The second D° level of three bosons on a centre of charge 10, by projecting the repulsion

Three identical spinless bosons of unit mass and charge −1 move around a fixed charge Z = 10. In the continuum and in atomic units, H = Σᵢ(pᵢ²/2 − 10/rᵢ) + Σᵢ<ⱼ 1/rᵢⱼ. The sector D° has L = 2 and odd parity, with multiplets at E₁ ≤ E₂ ≤ …. Enclose E₂.

Bounds and ranges are rounded outwards (lower ends down, upper ends up), with the blocks' levels rounded down. The shares kept and each step's gap come from the printed numbers.

Without repulsion the orbitals lie at −50/n², and D° begins with 1s2p3d at −68.056; 1s2p4d at −65.625; 1s2p5d at −64.5. So E₂ ≥ −65.625. As Z → ∞ the second level becomes 1s2p4d. The hydrogenic Slater integrals of 1s2p4d, in units of Z, are F⁰ = 59/243, G¹ = 112/2187 for 1s2p; F⁰ = 121973/1953125, G² = 32192/48828125 for 1s4d; F⁰ = 14233/236196, F² = 773/59049, G¹ = 19120/1594323, G³ = 3920/531441 for 2p4d.

For a projector P on pair functions, Cauchy–Schwarz gives 1/r₁₂ ≥ P(P r₁₂ P)⁻¹P (Bazley). With a single function this replaces ⟨1/r₁₂⟩ by 1/⟨r₁₂⟩. At Z = 10 the three pairs of 1s2p4d D° are:
pair | number | ⟨1/r₁₂⟩ | ⟨r₁₂⟩ | share kept
1s2p P° | 1 | F⁰ + G¹/3 = 2.599 | 0.5108 | 75%
1s4d D | 1 | F⁰ + G²/5 = 0.6258 | 2.106 | 76%
2p4d D° | 1 | F⁰ − F²/5 − G¹/5 + 3G³/35 = 0.5587 | 2.179 | 82%
Summed over pairs, that keeps 2.89 of a repulsion of 3.78.

Let P cover all pairs from 1s, 2p, 3d–4d, so that a boson outside this set feels no repulsion. Lower all omitted orbitals of each l to the first of them, written for instance ≥5d (Fox). This comparison Hamiltonian splits into blocks. The inner block, with all three in the set, has seven states, starting at −64.293 and −62.640. The others have infinitely degenerate levels. Here are the lowest few, one for each symmetry of the core, which is named by its largest component:
1s2p P° + ≥5d: −60.536 − 50/25 ≥ −62.536
1s3d D + ≥3p: −54.574 − 50/9 ≥ −60.130
1s + ≥3p, ≥5d: −50.000 − 50/9 − 50/25 ≥ −57.556
No such block undercuts −62.640, so E₂ ≥ −62.640.

Next we add hydrogenic shells or compact orbitals r^(l+j) exp(−8r), j = 0, 1, …, whose one-boson levels are also replaced by lower bounds. Compact (1,1) means one s and one p in all. At each step E₂ lies above the lesser of the two block columns, and below full CI in the same orbitals, all verified in interval arithmetic. Gaps are relative to 3.522, the best CI energy's rise above −65.625, and times leave out the integrals and the other moves.
step | added | states | inner block's second level | lowest other block | CI | gap | seconds | other moves tried, and their gaps
1 | 1s, 2p, 3d–4d | 7 | −62.640 | P° + ≥5d at −62.536 | −61.720 | 26% | 0.03 | –
2 | compact (1,1) | 20 | −62.361 | P° + ≥5d at −62.252 | −61.832 | 15% | 0.01 | 3p, 5d: 16%
3 | 3p, 5d | 62 | −62.323 | P° + ≥6d at −61.614 | −62.054 | 7.6% | 0.01 | compact (2,2,1): 9.3%
4 | compact (2,2,1) | 156 | −62.213 | P° + ≥6d at −61.519 | −62.077 | 3.9% | 0.03 | 4p, 6d: 6.8%
5 | compact (3,3,2,1) | 415 | −62.174 | P° + ≥6d at −61.495 | −62.088 | 2.4% | 0.06 | 4p, 6d: 3.4%; 4f: 3.8%
6 | compact (5,4,3,2) | 914 | −62.154 | P° + ≥6d at −61.483 | −62.094 | 1.7% | 0.09 | 4p, 6d: 2.1%; 4f: 2.4%
7 | compact (7,6,5,4,3) | 3704 | −62.134 | P° + ≥6d at −61.470 | −62.101 | 0.94% | 0.3 | 4p, 6d: 1.5%; 4f: 1.6%
8 | 4f | 4251 | −62.132 | P° + ≥6d at −61.470 | −62.101 | 0.88% | 0.3 | 4p, 6d: 0.88%
9 | 4p, 6d | 5280 | −62.131 | P° + ≥7d at −61.102 | −62.103 | 0.80% | 0.6 | 5f: 0.88%
10 | 5p, 7d | 6465 | −62.130 | P° + ≥8d at −60.862 | −62.103 | 0.77% | 1.2 | 5f: 0.80%
Thus −62.130 ≤ E₂ ≤ −62.103, from step 10.

These diagnostics are uncertified, and use unrounded values. The last CI state's repulsion of 3.26 comes mainly from the pair symmetries below. The fourth column is the share that the projection misses in each step's own CI state. The last is how far the second inner level, whichever state that then is, falls if this symmetry's repulsion is dropped.
symmetry | pairs | repulsion | missed at steps 1–10 | fall
P° | 1.00 | 2.29 | 24%, 6.1%, 6.0%, 3.1%, 2.1%, 1.6%, 1.1%, 1.1%, 1.1%, 1.1% | 2.41
D | 1.00 | 0.514 | 23%, 23%, 7.7%, 1.7%, 0.49%, 0.25%, 0.11%, 0.063%, 0.057%, 0.056% | 0.546
D° | 1.00 | 0.461 | 17%, 16%, 4.6%, 2.7%, 1.2%, 0.85%, 0.58%, 0.079%, 0.066%, 0.065% | 0.482
In all 0.025 is missed, 98% of it in P° pairs, against a last gap of 0.027. Traces aside, the CI state (in brackets, the inner block's) has 1.000 (1.000) s, 1.000 (1.000) p and 1.000 (1.000) d bosons, and in unscreened orbitals it includes 81% (81%) 1s2p4d, 13% (13%) 1s2p5d, 3.1% (3.1%) 1s2p3d and 0.99% (0.94%) 1s3p4d.

A core with L = 0 and even parity can't couple with a free boson to D°. The D° continuum starts at the lowest P° level of two bosons, which a separate calculation puts in [−60.056, −60.055]. So E₂ is bound by 2.047 to 2.075. Step 10's other eigenvalues put E₁ in [−63.768, −63.741]. With the inner block's next level in place of its second, the lower bound on E₃ first clears −62.103 at step 3, with −61.614, and reaches −61.387 at step 10, which proves E₃ − E₂ ≥ 0.716.

Beyond first order, Δ = E₂ + (21/32)Z² − 0.37833Z lies in [−0.289, −0.261]. Projection and CI at other charges give:
Z = 6 (1s, 2p–3p, 3d–7d, 4f + 25 compact): E₂ in [−21.627, −21.615], Δ in [−0.272, −0.259]
Z = 18 (1s, 2p–5p, 3d–7d, 4f + 25 compact): E₂ in [−206.136, −206.077], Δ in [−0.321, −0.261]